One electron on the bare nuclei of CHCl₂NO₂ (SMILES O=[N+]([O-])C(Cl)Cl)

The 7 nuclei of CHCl₂NO₂ are fixed by this idealized Z-matrix, in bohr and degrees:
O1
N2 O1 2.35
O3 N2 2.35 O1 125
C4 N2 2.85 O1 119 O3 180
Cl5 C4 3.35 N2 107 O1 −60
Cl6 C4 3.35 N2 107 O1 60
H7 C4 2.05 N2 108 O1 180
One nonrelativistic electron in ℝ³ has H = −½Δ − Σ Zᵢ/rᵢ in atomic units. We enclose the deepest levels of this ion, CHCl₂NO₂⁶³⁺.

Bounds are rounded outwards (lower ones down, upper ones up). Percentages come from the printed numbers.

Near a nucleus Z, the other 6 attract by Φ + U₁ + U₂ + …, where the multipole Uₗ has the angular mean square (Mₗrˡ)²/(2l+1), so M₁ is the field. Its 1s level should be near e = −Z²/2 − Φ. Distances are shown rounded, but all sums use them unrounded.
Cl5 and Cl6: Φ = 8/5.71 + 7/4.99 + 8/6.72 + 6/3.35 + 17/5.55 + 1/4.52 ≈ 9.070, so e ≈ −153.570. The fields at Cl5, 0.55 from Cl6, 0.53 from C4, 0.28 from N2, 0.25 from O1 and 2 more, combine to M₁ = 1.62; M₂ = 0.283 and M₃ = 0.055.

Cutting space into disjoint balls and their exterior, with Neumann conditions, lowers every level. For a nucleus alone in a ball of radius d, the slopes of hydrogen's regular s and p solutions at Zd give floors, in units of Z²: Cl (d = 0.9) has its first two levels above −0.501×289 and −0.126×289; O (d = 0.6) has no level under −0.509×64; N (d = 0.6) has no level under −0.522×49; C (d = 0.7) has no level under −0.522×36; H (d = 0.5) has no level under −3.056. In Cl5's ball the others attract by at most Σ Z/(distance − 0.9) ≈ 8/4.81 + 7/4.09 + 8/5.82 + 6/2.45 + 17/4.65 + 1/3.62, which rounds up to 11.2. The exterior's potential is harmonic, so it is lowest on some ball's surface. For each ball, here are that attraction, the floors under its first two levels, and the floor under the potential on its surface.
ball | others | first | second | surface
O1 | 14.7 | −47.3 | – | −28.1
N2 | 19.9 | −45.5 | – | −31.6
O3 | 13.7 | −46.3 | – | −27.1
C4 | 21.1 | −39.9 | – | −29.7
Cl5, Cl6 | 11.2 | −156.0 | −47.7 | −30.1
H7 | 17.8 | −20.9 | – | −19.8
So at most 2 levels lie under ρ = −47.7, set by Cl5's second level, and the ground energy is at least −156, against −2048 for the united atom. The balls tried give no ρ a full hartree above the 1s levels of C, N and O, so those aren't enclosed.

With that count, Temple's lower bound lies about σ²/(−47.7 − e) under the energy of a trial function with variance σ². A plain 1s has σ² ≈ M₁²/Z² + 9M₂²/2Z⁴ + 45M₃²/Z⁶. The factor 1 + Σ Uₗ(1/(lZ²) + r/((l+1)Z)), over l ≤ L, cancels those multipoles and gains about 9M₁²/4Z⁴ + 15M₂²/2Z⁶ + 525M₃²/8Z⁸.
Cl5 and Cl6: σ² ≈ 1.62²/289 + 0.283²/18560 + 0.055²/536390 ≈ 0.0091, and with every remainder bounded it is at most 0.0091, costing 0.0091/106 = 8.6×10⁻⁵. Polarizing gains 7.1×10⁻⁵ + 2.5×10⁻⁸ + 2.8×10⁻¹¹, and leaves σ² ≤ 4.9×10⁻⁶, 4.3×10⁻⁸, 3.6×10⁻⁸ for L = 1, 2, 3.

Lehmann's method treats the 2 functions together: if (H−λ)(H−ρ) is negative on the span of m of them, m levels lie between λ and ρ. Terms between sites are bounded by Cauchy–Schwarz. This and Ritz's upper bounds take 0.2 s of interval arithmetic. The table has each level's enclosure without polarization, its widths before rounding as L grows, and the best enclosure.
level | near | L=0 | widths at L=1, 2, 3 | best | width/Φ
1 | Cl5/Cl6 | [−153.570580, −153.570493] | 5×10⁻⁸, 4×10⁻¹⁰, 3×10⁻¹⁰ | [−153.570563780, −153.570563779] | 1×10⁻⁸%
2 | Cl5/Cl6 | [−153.570580, −153.570493] | 5×10⁻⁸, 4×10⁻¹⁰, 3×10⁻¹⁰ | [−153.570563780, −153.570563779] | 1×10⁻⁸%

Cl5 and Cl6, 5.55 apart, have an element of H − e of at most 7×10⁻¹⁷ between their functions. Levels 1 and 2 aren't resolved, and differ by at most 1.0×10⁻⁹. The balls' −156 was 1.6% too low.